The magnetization curve of the spin-(½, 1, ½, ½) Heisenberg chain of linear tetramers

Each cell n ∈ ℤ has spins aₙ, bₙ, cₙ and dₙ of lengths ½, 1, ½ and ½ (ħ = 1), and

H = H₀ − h Sᶻ_total, with H₀ = Σₙ [aₙ·bₙ + cₙ·dₙ + 0.5 bₙ·cₙ − 2 dₙ·aₙ₊₁].

Bound M, the ground state's Sᶻ per cell, for h ≥ 0.

Bounds on energies, M and h are rounded outwards (lower ones down, upper ones up). Widths come from the printed bounds.

Let e(h) be the ground-state energy per cell. At h = 0.8, the translates of

K = 0.2 a₁·b₁ + 0.8 a₂·b₂ + c₁·d₁ + 0.3 b₁·c₁ + 0.2 b₂·c₂ − 2 d₁·a₂ − 0.2 aᶻ₁ − 0.6 aᶻ₂ − 0.2 bᶻ₁ − 0.6 bᶻ₂ − 0.7 cᶻ₁ − 0.1 cᶻ₂ − 0.8 dᶻ₁

add up to H. The lowest sectors of K begin at −2.294 for total Sᶻ = −½ (66 states), −2.505 for ½ (66), −2.492 for 3/2 (47) and −2.403 for 5/2 (23). So e(0.8) ≥ −2.505.

Below, L ≤ e comes in the same way from clusters of up to nine spins, with the best added operator that cancels between translates. These are separate certificates, which are not printed, and L(0.8) = −2.4697 improves on the bound from K. A matrix-product state with ⟨H₀⟩ ≤ ε and magnetization m (both rounded safely) gives e ≤ U = ε − hm, rounded up. Reversing all spins shows that M ≥ 0 for h > 0. A ground state at h is a trial state at h′, so (h′ − h)M ≤ U(h) − L(h′), and the best h′ on each side gives the last column. A cluster certificate proves M = 2.5 for h > 1.657.

h | ε | m | U | L | proved M
0 | −2.1692 | 0 | −2.1692 | −2.194 | within ±0.18
0.2 | −2.1477 | 0.1964 | −2.1869 | −2.205 | 0 to 0.42
0.4 | −2.0642 | 0.5 | −2.2642 | −2.27 | 0.29 to 0.52
0.6 | −2.0642 | 0.5 | −2.3642 | −2.3696 | 0.471 to 0.528
0.8 | −2.0642 | 0.5 | −2.4642 | −2.4697 | 0.48 to 0.84
1 | −1.6137 | 1.0013 | −2.615 | −2.631 | 0.72 to 1.26
1.2 | −1.0584 | 1.5 | −2.8584 | −2.866 | 1.13 to 1.55
1.4 | −1.0584 | 1.5 | −3.1584 | −3.1668 | 1.46 to 1.83
1.6 | −0.1762 | 2.087 | −3.5154 | −3.5242 | 1.74 to 2.43
1.8 | 0.5 | 2.5 | −4 | −4 | 2.5

The trial energy −2.0642 − 0.5h exceeds L(0.4) by at most 0.0058 and L(0.8) by at most 0.0055, so 0.5 − 0.0058/(h − 0.4) ≤ M ≤ 0.5 + 0.0055/(0.8 − h) in between. For 0.5 ≤ h ≤ 0.7, this keeps M within 0.44 to 0.56, where 1/2 is 1/5 of saturation. The trial state at h = 0.4 has, averaged over n, ⟨aᶻₙ⟩ = −0.038, ⟨bᶻₙ⟩ = 0.469, ⟨cᶻₙ⟩ = −0.060, ⟨dᶻₙ⟩ = 0.130, ⟨aₙ·bₙ⟩ = −0.894, ⟨cₙ·dₙ⟩ = −0.577, ⟨bₙ·cₙ⟩ = −0.482 and ⟨dₙ·aₙ₊₁⟩ = 0.176.

The trial states stay at m ≈ 3/2 (3/5 of saturation) from h = 1.2 to 1.4, but with U − L up to 0.0084 there, M is held only loosely. The trial state at h = 1.2 has, averaged over n, ⟨aᶻₙ⟩ = 0.300, ⟨bᶻₙ⟩ = 0.619, ⟨cᶻₙ⟩ = 0.175, ⟨dᶻₙ⟩ = 0.406, ⟨aₙ·bₙ⟩ = −0.267, ⟨cₙ·dₙ⟩ = −0.101, ⟨bₙ·cₙ⟩ = −0.489 and ⟨dₙ·aₙ₊₁⟩ = 0.224.

At h = 0.6, the rows 0.4 and 0.8 give (−2.27 + 2.3642)/0.2 ≤ M ≤ (−2.3642 + 2.4697)/0.2. That interval depends on the cluster (a run of sites in the order a₁, b₁, c₁, d₁, a₂, …) as follows.

best of up to three clusters of each length, by the sum of both L | L(0.4) | L(0.8) | M(0.6) | width, as a part of saturation | time
a₁…a₂ | −2.372 | −2.572 | 0 to 1.04 | 42% | 0.07 s
a₁…b₂ | −2.306 | −2.525 | 0.29 to 0.81 | 21% | 0.2 s
b₁…d₂ | −2.278 | −2.483 | 0.43 to 0.60 | 6.8% | 0.3 s
c₁…b₃ | −2.276 | −2.476 | 0.44 to 0.56 | 4.8% | 2 s
first table (up to 9 spins) | −2.27 | −2.4697 | 0.471 to 0.528 | 2.3% | 8 s

The rounded table can't prove an exactly flat plateau, but it limits how wide one can be. A state of magnetization M has ⟨H₀⟩ ≥ L + hM for every row of the first table. To be a ground state it must lie at or below every trial energy, which is possible only between the fields listed here for chosen values of M.

M | ⟨H₀⟩ ≥ | lowest h | highest h
1/2 | −2.0696 | (−2.0696 + 2.1477)/(0.5 − 0.1964) ≥ 0.25 | (−1.6137 + 2.0696)/(1.0013 − 0.5) ≤ 0.91
3/2 | −1.066 | (−1.066 + 1.6137)/(1.5 − 1.0013) ≥ 1.09 | (−0.1762 + 1.066)/(2.087 − 1.5) ≤ 1.52